Two-mode Rabi model with a Kerr term: bounds on ⟨a†a⟩

A doublet (σz = ±1, σ₊ = σ₋† = |↑⟩⟨↓|) couples to untruncated oscillators a and b. In units of a's quantum,
H = a†a + b†b + σz + 0.2a†²a² + 0.6(ab + a†b†)(σ₊ + σ₋).
Enclose ⟨a†a⟩ in the lowest of the states that H connects to |0,0,↑⟩ (no quanta in a, none in b).

Bounds are rounded outwards (lower ones down, upper ones up), and pivots are rounded down. Widths come from the printed numbers.

abσ₋ annihilates |0,0,↑⟩, and a†b†σ₋ and a†b†σ₊ alternately generate |0,0,↑⟩, |1,1,↓⟩, |2,2,↑⟩, |3,3,↓⟩, |4,4,↑⟩, …. In this chain d(n) = ⟨n|H|n⟩ and β(n) = ⟨n−1|H|n⟩², counting sites from 0.
|2j,2j,↑⟩: d(2j) = 2j + 2j + 1 + 0.2(2j)(2j−1) = 0.8j² + 3.6j + 1, β(2j) = 0.36(2j)².
|2j+1,2j+1,↓⟩: d(2j+1) = (2j+1) + (2j+1) − 1 + 0.2(2j+1)(2j) = 0.8j² + 4.4j + 1, β(2j+1) = 0.36(2j+1)².
Thus d = 1, 1, 5.4, 6.2, 11.4, 13, 19, 21.4, … and β = 0, 0.36, 1.44, 3.24, 5.76, 9, 12.96, 17.64, ….

The lowest state is a trial state for H + εa†a, whose lowest level therefore obeys E(ε) ≤ E(0) + ε⟨a†a⟩. So E(0) is needed from above, and E(±ε) from below. The state ψ = (77, −100, 26, −9, 2) has Σψ² = 16690 and Σdψ² = 5929 + 10000 + 3650.4 + 502.2 + 45.6 = 20127.2, and the links subtract 2(7700√0.36 + 2600√1.44 + 234√3.24 + 18√5.76) ≥ 16408.8, so ⟨H⟩ ≤ (20127.2 − 16408.8)/16690 ≤ 0.2228. Its own value of a†a, (10000 + 1352 + 243 + 16)/16690 ≈ 0.696, is no bound.

For ε = 0.05, d(2j) = 0.8j² + 3.7j + 1 and d(2j+1) = 0.8j² + 4.5j + 1.05. For any weight q > 0, a link can lower the energy by at most qψ(n)² + (β/q)ψ(n−1)², by a completed square. So H ≥ diag R, with R(n) = d(n) − q(n) − β(n+1)/q(n+1) and q(0) = 0. The weights q(2j) = 1.6(2j) and q(2j+1) = 1.6(2j+1) give
R(2j) = 0.8j² + 3.7j + 1 − 1.6(2j) − 0.225(2j+1) = 0.8j² + 0.05j + 0.775,
R(2j+1) = 0.8j² + 4.5j + 1.05 − 1.6(2j+1) − 0.225(2j+2) = 0.8j² + 0.85j − 1.
Beyond site 4, R(n) ≥ R(5) = 3.9 ≥ x = 0.2565, so there the pivots of H − x, eliminated inwards by p(n) = d(n) − x − β(n+1)/p(n+1), are at least q(n). From q(5) = 8, rounding down:
p(4): 11.3435 − 9/8 → 10.2185
p(3): 6.0935 − 5.76/10.2185 → 5.5298
p(2): 5.2435 − 3.24/5.5298 → 4.6575
p(1): 0.7935 − 1.44/4.6575 → 0.4843
p(0): 0.7435 − 0.36/0.4843 → 0.0001
All are positive, so E(0.05) ≥ 0.2565.

For ε = −0.05, d(2j) = 0.8j² + 3.5j + 1 and d(2j+1) = 0.8j² + 4.3j + 0.95. The same q gives R(2j) = 0.8j² − 0.15j + 0.775 and R(2j+1) = 0.8j² + 0.65j − 1.1. Beyond site 4, R(n) ≥ R(5) = 3.4 ≥ x = 0.187, and from q(5) = 8:
p(4): 11.013 − 9/8 → 9.888
p(3): 5.863 − 5.76/9.888 → 5.2804
p(2): 5.113 − 3.24/5.2804 → 4.4994
p(1): 0.763 − 1.44/4.4994 → 0.4429
p(0): 0.813 − 0.36/0.4429 → 0.0001
So E(−0.05) ≥ 0.187.

Hence ⟨a†a⟩ ≥ (0.2565 − 0.2228)/0.05 = 0.674 and ⟨a†a⟩ ≤ (0.2228 − 0.187)/0.05 = 0.716. With more digits in the energies, and ⟨a†a⟩ ≈ 0.695 as the scale:
last site kept | ε | lower | upper | width/⟨a†a⟩
2 | ±0.1 | 0.41 | 0.97 | 0.81
2 | ±0.01 | −1.82 | 3.20 | 7.2
2 | ±0.001 | −24.4 | 25.8 | 72
4 | ±0.1 | 0.667 | 0.723 | 0.081
4 | ±0.01 | 0.666 | 0.724 | 0.083
4 | ±0.001 | 0.43 | 0.96 | 0.76
9 | ±0.1 | 0.669 | 0.720 | 0.073
9 | ±0.01 | 0.6921 | 0.6972 | 0.0073
9 | ±0.001 | 0.69444 | 0.69494 | 7.2e-4

The curvature −E″(0) ≈ 0.50 adds about 0.50|ε| to the width at small ε, while errors in the energies are divided by |ε|. From the row with last site 9 and ε = ±0.001, 0.69444 ≤ ⟨a†a⟩ ≤ 0.69494.